A pseudospin-5/2 Bose gas with collision energies 0, 0, 1: bounds for all particle numbers

N bosons share the 6 states of a pseudospin f = 5/2, such as the lowest Landau level of a sphere with 5 vortices. With n_F the number of pairs of total spin F = 1, 3, 5,
H = n₅.
Bound the ground-state energy E_N for every N, and the energy per pair e = lim 2E_N/N².

Bounds are rounded outwards (lower ones down, upper ones up). Gaps and percentages come from the printed numbers.

The energy per pair is linear in the fractions x_F of pairs with each F, and any condensate bounds it from above. In one Zeeman state the x_F are squared Clebsch–Gordan coefficients, and the energies are about 1 for |5/2⟩, 0.5556 for |3/2⟩ and 0.4762 for |1/2⟩. The lowest has x = (9/35, 4/15, 10/21). Among all superpositions of two Zeeman states, the following have the two lowest interior minima. The state √p |3/2⟩ + √(1 − p) |−3/2⟩ has (5/9) p² + (5/9) (1 − p)² + (25/63) p(1 − p), which is 95/252 ≤ 0.3770 at p = 1/2. The state √p |5/2⟩ + √(1 − p) |−3/2⟩ has p² + (5/9) (1 − p)² + (2/21) p(1 − p), which is 61/161 ≤ 0.3789 at p = 8/23. A search over all 6 amplitudes finds nothing below the best of these, so e ≤ 0.3770, with x ≈ (0.129, 0.494, 0.377).

For k = 1, …, 5, the rank-k multipole's square, N + 2 Σ R_k(F) n_F with the 6j symbol R_k(F) = 6{5/2 5/2 F; 5/2 5/2 k}, isn't negative. So G_k = Σ R_k(F) x_F ≥ −1/(N − 1), which tends to 0. Minimizing over the x_F under such conditions bounds e from below. Start from e ≥ 0 at x₁ = 1, and each time impose the violated one that gains most.
1. G₁ = (−31 x₁ − 11 x₃ + 25 x₅)/35 is −31/35 there. Imposing G₁ ≥ 0 gives e ≥ 0.3055, at x₃ = 25/36 and x₅ = 11/36. In its place, G₃ (which was −0.31) would give no gain and G₄ (which was −0.14) would give no gain.
2. G₂ = (46 x₁ − 29 x₃ + 25 x₅)/70 is −5/28 there. Imposing G₂ ≥ 0 gives e ≥ 0.3716, at x₁ = 5/42, x₃ = 55/108 and x₅ = 281/756.
All 5 now hold. As Σ x_F = 1,
x₅ = 281/756 + (25/36) G₁ + (10/27) G₂,
so for every N, (281/756) N(N − 1) − (115/108) N ≤ 2E_N ≤ (95/252) N(N − 1).

Unrounded, the best condensate has G₁ = 0, G₂ ≈ 0.014, G₃ ≈ 0.19, G₄ ≈ 0.21, G₅ ≈ 0.15. With its energy rounded up to 0.3770, the excess of 0.0054 over 0.3716 comes from the certificate's terms (multiplier times value in the unrounded state), led by (10/27)·0.0143 for G₂ (98%). The other 2% is rounding.

Any q of the bosons have at least the q-particle ground energy, so that energy per pair also bounds e. It can be taken for the plain H, or after subtracting the best multiples of the G_k.
q | levels | e ≥, plain | e ≥, with G_k | gap | time
2 | 3 | 0.0000 | 0.3716 | 3.7% | <1 ms
3 | 6 | 0.0000 | 0.3716 | 3.7% | 40 ms
4 | 12 | 0.1374 | 0.3716 | 3.7% | 50 ms
6 | 32 | 0.2185 | 0.3716 | 3.7% | 50 ms
8 | 73 | 0.2503 | 0.3716 | 3.7% | 70 ms
12 | 252 | 0.3017 | 0.3716 | 3.7% | 0.1 s
Gaps are shares of 11/21 − 0.3770, the gain over the mean pair energy. So 0.3716 ≤ e ≤ 0.3770. With the energy capped at that upper bound, the linear program proves that the optimal condensate has 0.115 ≤ x₁ ≤ 0.129 and a spin per boson, √(8.75 G₁), of at most 0.26.

At finite N, the bounds on E_N are:
N | ≥ (same certificate) | ≥ (linear program at this N) | ≤ (diagonalization) | ≤ (condensate)
9 | 8.5 | 8.5 | 10.0 | 13.6
12 | 18.1 | 18.1 | 20.0 | 24.9
16 | 36.0 | 36.0 | 38.3 | 45.3
24 | 89.8 | 89.8 | 93.7 | 104.1
40 | 268.6 | 268.6 | 277.1 | 294.1